8 repelling beads joined by 9 springs

Classical beads a to h move in three dimensions. Each of the springs ab, af, bc, cd, cf, ch, de, ef, fg has the energy r²/2, and each of the 28 pairs of beads adds 1/r, r being their distance. Springs can cross. Enclose the lowest energy E₀.

Bounds are rounded outwards (lower ones down, upper ones up), the best c down, and energies in other dimensions up. Gaps come from the printed bounds.

For any w > 0, 1/r ≥ m(w) − wr²/2 with m = (3/2)w^(1/3), and equality at w = 1/r³. Giving each pair a weight w leaves Σ m(w) plus a quadratic form in the positions, with the matrix Ω = L − L(w), where L is the springs' graph Laplacian and L(w) that of the weights. So Ω ⪰ 0 proves E₀ ≥ Σ m(w).

Equal weights. The degrees are 2, 2, 4, 2, 2, 4, 1, 1, and det(λ − L) = λ(λ − 1)²(λ − 3)(λ − 4)(λ³ − 9λ² + 20λ − 10). Its lowest nonzero root, 0.707598, must cover the eigenvalue 8w of L(w), so w = 0.08844 (rounded down) and E₀ ≥ 18.71.

Paths. There are 9, 12, 7 pairs at graph distances D = 1, 2, 3. Try w = c/D³. By Cauchy–Schwarz a pair's r² is at most D times the sum of r² along a shortest path, so it loads each spring there by c/D², shared equally among such paths. The loads, divided by c, are
cf: 1 + 4/4 + (11/3)/9 = 2.4074
ch fg: 1 + 3/4 + 3/9 = 2.0833
af bc cd ef: 1 + 3/4 + 2/9 = 1.9722
ab de: 1 + 1/4 + (5/3)/9 = 1.4352
Loads up to 1 keep Ω ⪰ 0, so c ≈ 0.4154. The unrounded c gives m ≈ 1.1192, 0.5596, 0.3731 and E₀ ≥ 19.39. Testing Ω directly allows c = 0.5605, for 21.43.

Free weights. E is convex in the Gram matrix of the beads, so its minimum in 7 dimensions is easy to find, and its unrounded distances give the best w, here rounded down.
pairs | D | r | w | m
ab de | 1 | 1.112 | 0.727 | 1.3488
af bc cd ef | 1 | 1.298 | 0.457 | 1.1554
cf | 1 | 1.508 | 0.291 | 0.9940
ch fg | 1 | 1.331 | 0.423 | 1.1260
ac bf ce df | 2 | 1.833 | 0.162 | 0.8177
ae bd | 2 | 2.507 | 0.0634 | 0.5981
ag bh dh eg | 2 | 2.043 | 0.117 | 0.7336
cg fh | 2 | 2.808 | 0.0451 | 0.5339
ad be | 3 | 2.742 | 0.0484 | 0.5466
ah bg dg eh | 3 | 2.946 | 0.039 | 0.5087
gh | 3 | 4.054 | 0.015 | 0.3699
Ω has the diagonal 0.386, 0.386, 2.003, 0.386, 0.386, 2.003, 0.205, 0.205, and exact elimination finds only the positive pivots 0.386, 0.193, 0.985, 0.209, 0.006, 0.007, 0.0008. So E₀ ≥ 22.532. Weights of 14 digits (<0.01 s) give 22.544185, and with the best of 150 descents in 3D,
22.544185 ≤ E₀ ≤ 22.544186.

Relative to the upper bound, the gap is 17% with equal weights, 14% with paths, 4.9% with the best c and under 0.0001% with free weights. The relaxed optimum spans 3 dimensions (numerically), with Σx² = 10.6, 6.28, 0.589 along its principal axes. The best energies found in 1D (28.2869) and in 2D (22.5474) obey the same bound.